Ground-state bootstrap of an anharmonic well in a magnetic field

A spinless particle of unit mass and charge moves in ℝ³, with ħ = 1, in a uniform field B = 1 along z. H = ½(p − A)² + V, with A = ½B(−y, x, 0) and
  V = −0.5(x² + y² + z²) + 0.5(x² + y² + z²)² + 2xyz.
Bound the ground energy E₀ on both sides.

Bounds, including those on V and trial energies, are rounded outwards (lower ones down, upper ones up). Widths, growth factors and percentages come from the printed numbers, and keep two significant digits.

Expanded,
  H = 0.5p_x² + 0.5p_y² + 0.5p_z² − 0.5xp_y + 0.5yp_x + 0.5x⁴ + x²y² + x²z² + 0.5y⁴ + y²z² + 0.5z⁴ + 2xyz − 0.375x² − 0.375y² − 0.5z².
Means are averaged over the symmetries (x, y) → (−x, −y); (y, z) → (−y, −z) with complex conjugation; (x, y, z) → (y, −x, −z). The equations of motion are
  i[H, x] = p_x + 0.5y
  i[H, y] = p_y − 0.5x
  i[H, z] = p_z
  i[H, p_x] = 0.5p_y − 2x³ − 2xy² − 2xz² − 2yz + 0.75x
  i[H, p_y] = −0.5p_x − 2x²y − 2y³ − 2yz² − 2xz + 0.75y
  i[H, p_z] = −2x²z − 2y²z − 2z³ − 2xy + z
and stationarity gives
  O = xp_x: ⟨p_x²⟩ + 0.5⟨xp_y⟩ + 0.5⟨yp_x⟩ − 2⟨x⁴⟩ − 2⟨x²y²⟩ − 2⟨x²z²⟩ − 2⟨xyz⟩ + 0.75⟨x²⟩ = 0
  O = yp_y: ⟨p_y²⟩ − 0.5⟨xp_y⟩ − 0.5⟨yp_x⟩ − 2⟨x²y²⟩ − 2⟨y⁴⟩ − 2⟨y²z²⟩ − 2⟨xyz⟩ + 0.75⟨y²⟩ = 0
  O = zp_z: ⟨p_z²⟩ − 2⟨x²z²⟩ − 2⟨y²z²⟩ − 2⟨z⁴⟩ − 2⟨xyz⟩ + ⟨z²⟩ = 0
No operator lowers the ground energy, so ⟨O†[H, O]⟩ ≥ 0:
  O = x − iy: −⟨xp_y⟩ + ⟨yp_x⟩ + 0.5⟨x²⟩ + 0.5⟨y²⟩ + 1 ≥ 0
  O = p_x + ip_y: −0.5⟨p_x²⟩ − 0.5⟨p_y²⟩ + 2⟨x³p_y⟩ − 2⟨x²yp_x⟩ + 2⟨xy²p_y⟩ + 2⟨xz²p_y⟩ − 2⟨y³p_x⟩ − 2⟨yz²p_x⟩ − 2⟨xzp_x⟩ + 2⟨yzp_y⟩ − 0.75⟨xp_y⟩ + 0.75⟨yp_x⟩ + 4⟨x²⟩ + 4⟨y²⟩ + 2⟨z²⟩ − 0.75 ≥ 0
  O = p_x − ip_y: 0.5⟨p_x²⟩ + 0.5⟨p_y²⟩ − 2⟨x³p_y⟩ + 2⟨x²yp_x⟩ − 2⟨xy²p_y⟩ − 2⟨xz²p_y⟩ + 2⟨y³p_x⟩ + 2⟨yz²p_x⟩ + 2⟨xzp_x⟩ − 2⟨yzp_y⟩ + 0.75⟨xp_y⟩ − 0.75⟨yp_x⟩ + 4⟨x²⟩ + 4⟨y²⟩ + 2⟨z²⟩ − 0.75 ≥ 0
  O = p_x − ix: −⟨p_x²⟩ + 0.5⟨xp_y⟩ − 0.5⟨yp_x⟩ − 2⟨x⁴⟩ − 2⟨x²y²⟩ − 2⟨x²z²⟩ − 2⟨xyz⟩ + 3.75⟨x²⟩ + ⟨y²⟩ + ⟨z²⟩ + 0.125 ≥ 0
  O = p_z − iz: −⟨p_z²⟩ − 2⟨x²z²⟩ − 2⟨y²z²⟩ − 2⟨z⁴⟩ − 2⟨xyz⟩ + ⟨x²⟩ + ⟨y²⟩ + 4⟨z²⟩ ≥ 0
Products of x and p are Weyl-ordered.

The lowest Landau level and V ≥ −0.39, which a sum of squares proves, give E₀ ≥ 0.11. With mixed moments, H equals 1 + Σ v†Gv, where the positive pivots of G's Gaussian elimination show that it is a sum of squares:
  v = (y² + z², x², 1), G = [0.5, 0.329, −0.626; 0.329, 0.5, −0.534; −0.626, −0.534, 0.857], pivots ≈ 0.50, 0.28, 0.021
    v†Gv = 0.5x⁴ + 0.658x²y² + 0.658x²z² + 0.5y⁴ + y²z² + 0.5z⁴ − 1.068x² − 1.252y² − 1.252z² + 0.857
  v = (p_z, ixy, iz), G = [0.5, −0.406, −0.611; −0.406, 0.342, 0.5; −0.611, 0.5, 0.752], pivots ≈ 0.50, 0.012, 0.0041
    v†Gv = 0.5p_z² + 0.342x²y² + xyz + 0.752z² − 0.611
  v = (p_y, ip_x, ixz, iy, x), G = [0.5, −0.2, −0.372, −0.66, −0.25; −0.2, 0.5, 0, 0.25, 0.586; −0.372, 0, 0.342, 0.5, 0.014; −0.66, 0.25, 0.5, 0.877, 0.314; −0.25, 0.586, 0.014, 0.314, 0.693], pivots ≈ 0.50, 0.42, 0.013, 0.0041, 0.0056
    v†Gv = 0.5p_x² + 0.5p_y² − 0.5xp_y + 0.5yp_x + 0.342x²z² + xyz + 0.693x² + 0.877y² − 1.246
So E₀ ≥ 1.

By themselves, squares O†O with O above weight 2 add nothing, since their leading terms can't cancel. They count in the rows that impose both ⟨O†O⟩ ≥ 0 and ⟨O†[H, O]⟩ ≥ 0. The weights are 1 for x, y and z and 2 for each momentum. The table has the least and greatest ⟨H⟩ that the constraints allow, for all O up to a weight, from exactly checked semidefinite duals. The width between them is relative to E₀ − min V ≈ 1.87.

constraints | free moments | lower | upper | width | seconds
squares only | 12 | 1.07 | none | — | 0.03
both, weight 2 | 12 | 1.07 | 2.04 | 0.52 | 0.07
both, weight 3 | 32 | 1.464 | 1.576 | 0.060 | 0.2
both, weight 4 | 68 | 1.476188 | 1.4782 | 0.0011 | 2
both, weight 5 | 135 | 1.47626319 | 1.4762675 | 2.3×10⁻⁶ | 20

A trial state with 24 oscillator states a mode gives E₀ ≤ 1.47626337. With constraints left out at weight 4, each bound's distance from the opposite end of the best interval, [1.47626319, 1.47626337], grows by the factor in brackets:

restriction | lower | upper
momenta appear in no product | 1.448 (×370) | 2.02 (×280)
no product of two momenta | 1.47553 (×9.7) | 1.4788 (×1.3)
no O above weight 2 mixes variables | 1.420 (×750) | 1.79 (×160)
⟨O†[H, O]⟩ ≥ 0 only to weight 3, stationarity kept | 1.464 (×160) | 1.576 (×51)
⟨O†O⟩ only to weight 3 | 1.4713 (×66) | 1.520 (×23)

With ⟨H⟩ at most the trial state's energy, the constraints bound other means, beside uncertified values.

mean of | certified at weight 4 | an optimum with squares only
L = xp_y − yp_x | [0.00440, 0.00468] | 0.044
x² + y² | [0.67967, 0.68031] | 0.87
(x² + y²)² | [0.85099, 0.85191] | 0.76

The trial states (x + iy)ᵐ exp(−(x² + y²)/4v − z²/1.32) have energies
  m = 0: 0.25/v + 248911/660000 − 0.09v + 4v² ≤ 1.540 at v = 0.32
  m = 1: 0.5/v − 81089/660000 − 0.18v + 12v² ≤ 2.554 at v = 0.28
At B = 0, weight 4 and a trial state put the ground energy in [1.390572, 1.390656], so the diamagnetic shift is in [0.0856071, 0.0856914]. Keeping the zero-field state adds B²⟨x² + y²⟩/8 ≈ 0.08855, which is 3.3% above the shift's upper bound. In other fields, at weight 4:

B | E₀ | ⟨xp_y − yp_x⟩
0.5 | [1.4123, 1.4149] | [0.0019, 0.0029]
1.5 | [1.5785, 1.5800] | [0.0060, 0.0070]
2 | [1.7139, 1.7151] | [0.0077, 0.0086]